Casimir bounds for a Heisenberg magnet in a field on an infinite decorated chain of four sites per cell

Site i has spin sᵢ and spin vector Sᵢ (ħ = 1). H is the sum of h over all shifts of the site numbers by multiples of 4. Enclose the ground-state energy per cell, e₀, for
  h = S₁·S₃ + S₁·S₄ + S₁·S₆ + S₂·S₃ + S₃·S₆ + S₄·S₆ − 2(S₁ᶻ + S₂ᶻ + S₃ᶻ + S₄ᶻ), with all spins 1/2

Bounds are rounded outwards (lower ones down, upper ones up). Percentages come from the rounded numbers as printed.

Giving each term its own lowest eigenvalue, e₀ ≥ −17/2. Larger blocks can do better, and the addition of angular momenta solves some of them. Translates of a term count as the same term.

If the spins of two groups of sites add up to p ≥ q, the scalar product of their spin vectors is at least −q(p + 1). Two groups of sites whose spins add up to p and q have, at total spin S, a scalar product of at least [S(S+1) − p(p+1) − q(q+1)]/2. When a block's field μ equals one of its allowed values of S, S(S+1)/2 − μS is least there. Allowing single bonds to take shares of the field, write h as the sum of the left sides in
  S₁·S₃ − (S₁ + S₃)ᶻ ≥ (2 − 2·(3/4))/2 − 1 = −3/4
  S₁·S₄ − (S₁ + S₄)ᶻ ≥ −3/4
  S₁·S₆ ≥ −(1/2)·(3/2) = −3/4
  S₆·S₃ ≥ −3/4
  S₆·S₄ − (S₄ + S₆)ᶻ ≥ −3/4
  S₂·S₃ − (S₂ + S₃)ᶻ ≥ −3/4
The shared terms add up: −1 − 1 = −2 for S₁ᶻ, S₃ᶻ, S₄ᶻ, S₂ᶻ. So e₀ ≥ −9/2 = −4.5.

Allowing stars (a site with some of its neighbours), write h as the sum of the left sides in
  (8/17)[S₁·S₃ − (S₁ + S₃)ᶻ] ≥ (8/17)[(2 − 2·(3/4))/2 − 1] = −6/17
  (8/17)[S₁·S₄ − (S₁ + S₄)ᶻ] ≥ −6/17
  (6/17)[S₁·S₆ − (S₁ + S₆)ᶻ] ≥ (6/17)[(2 − 2·(3/4))/2 − 1] = −9/34
  (7/17)[S₆·S₃ − (S₃ + S₆)ᶻ] ≥ (7/17)[(2 − 2·(3/4))/2 − 1] = −21/68
  (14/17)[S₆·S₄ − (S₄ + S₆)ᶻ] ≥ (14/17)[(2 − 2·(3/4))/2 − 1] = −21/34
  (7/17)[S₂·S₃ − (S₂ + S₃)ᶻ] ≥ −21/68
  (8/17)[S₁·(S₃ + S₄) − (3/2)(S₁ + S₃ + S₄)ᶻ] ≥ (8/17)[(15/4 − 3/4 − 2)/2 − 9/4] = −14/17
  (1/17)S₁·(S₃ + S₄ + S₆) ≥ −(1/17)·(1/2)·(5/2) = −5/68
  (7/17)S₆·(S₁ + S₃ + S₇) ≥ −(7/17)·(1/2)·(5/2) = −35/68
  (3/17)S₆·(S₁ + S₃ + S₄ + S₇) ≥ −(3/17)·(1/2)·3 = −9/34
Here 8/17 + 8/17 + 1/17 = 1 for S₁·S₃, S₁·S₄; −8/17 − 8/17 − 6/17 − (8/17)·(3/2) = −2 for S₁ᶻ; −8/17 − 7/17 − 7/17 − (8/17)·(3/2) = −2 for S₃ᶻ; −8/17 − 14/17 − (8/17)·(3/2) = −2 for S₄ᶻ; 6/17 + 1/17 + 7/17 + 3/17 = 1 for S₁·S₆; −6/17 − 7/17 − 14/17 − 7/17 = −2 for S₂ᶻ; 7/17 + 7/17 + 3/17 = 1 for S₃·S₆, S₂·S₃; 14/17 + 3/17 = 1 for S₄·S₆. So e₀ ≥ −66/17 ≥ −3.8824.

Over all pairs of a group with total spin S, Σ Sᵢ·Sⱼ = [S(S+1) − Σ sᵢ(sᵢ+1)]/2. Allowing fully connected groups, write h as the sum of the left sides in
  (3/13)[S₁·S₃ − (S₁ + S₃)ᶻ] ≥ (3/13)[(2 − 2·(3/4))/2 − 1] = −9/52
  (11/13)[S₁·S₄ − (S₁ + S₄)ᶻ] ≥ (11/13)[(2 − 2·(3/4))/2 − 1] = −33/52
  (2/13)[S₂·S₃ − (S₂ + S₃)ᶻ] ≥ (2/13)[(2 − 2·(3/4))/2 − 1] = −3/26
  (8/13)[S₆·(S₄ + S₇) − (3/2)(S₄ + S₆ + S₇)ᶻ] ≥ (8/13)[(15/4 − 3/4 − 2)/2 − 9/4] = −14/13
  (2/13)S₆·(S₃ + S₄ + S₇) ≥ −(2/13)·(1/2)·(5/2) = −5/26
  (1/13)S₆·(S₁ + S₃ + S₄ + S₇) ≥ −(1/13)·(1/2)·3 = −3/26
  (4/13)[S₁·S₃ + S₁·S₆ + S₃·S₆] ≥ (4/13)(3/4 − 3·(3/4))/2 = −3/13
  (6/13)[S₁·S₃ + S₁·S₆ + S₃·S₆ − (3/2)(S₁ + S₃ + S₆)ᶻ] ≥ (6/13)[(15/4 − 3·(3/4))/2 − 9/4] = −9/13
  (2/13)[S₁·S₄ + S₁·S₆ + S₄·S₆ − (3/2)(S₁ + S₄ + S₆)ᶻ] ≥ (2/13)[(15/4 − 3·(3/4))/2 − 9/4] = −3/13
Here 3/13 + 4/13 + 6/13 = 1 for S₁·S₃; −3/13 − 11/13 − (6/13)·(3/2) − (2/13)·(3/2) = −2 for S₁ᶻ; −3/13 − 2/13 − (8/13)·(3/2) − (6/13)·(3/2) = −2 for S₃ᶻ; 11/13 + 2/13 = 1 for S₁·S₄; −11/13 − (8/13)·(3/2) − (2/13)·(3/2) = −2 for S₄ᶻ; 2/13 + 8/13 + 2/13 + 1/13 = 1 for S₂·S₃; −2/13 − (8/13)·(3/2) − (6/13)·(3/2) − (2/13)·(3/2) = −2 for S₂ᶻ; 8/13 + 2/13 + 1/13 + 2/13 = 1 for S₄·S₆; 2/13 + 1/13 + 4/13 + 6/13 = 1 for S₃·S₆; 1/13 + 4/13 + 6/13 + 2/13 = 1 for S₁·S₆. So e₀ ≥ −45/13 ≥ −3.4616. Allowing bipartite blocks (two groups with every bond between them) gains nothing.

For an upper bound, take the state, repeated every four sites, with
  S₁ + S₄ + S₇ (spin 3/2) and S₆ coupled to spin 1 up, with scalar product −5/4 and ⟨S₁ᶻ⟩ = ⟨S₄ᶻ⟩ = ⟨S₇ᶻ⟩ = 5/12, ⟨S₆ᶻ⟩ = −1/4
In a group of sites at its largest spin p, Sᵢ acts as sᵢ/p times the group's spin, and an inner bond gives sᵢsⱼ. The moments follow from a rule: if spins p and q are coupled to total spin S with Sᶻ = S, the first has the mean z component [S(S+1) + p(p+1) − q(q+1)]/(2S + 2). A bond between separate factors of the state gives ⟨Sᵢᶻ⟩⟨Sⱼᶻ⟩. This gives ⟨h⟩ = (5/12)·(5/12) + 1/4 − 5/12 − 5/12 + (5/12)·(−1/4) − 5/12 − 2 = −211/72 ≤ −2.9305.

Hence −3.4616 ≤ e₀ ≤ −2.9305, a gap of 18% of the trial energy's depth below the spectrum's mean (at 0). A ring of 12 sites gives −2.997 (uncertified).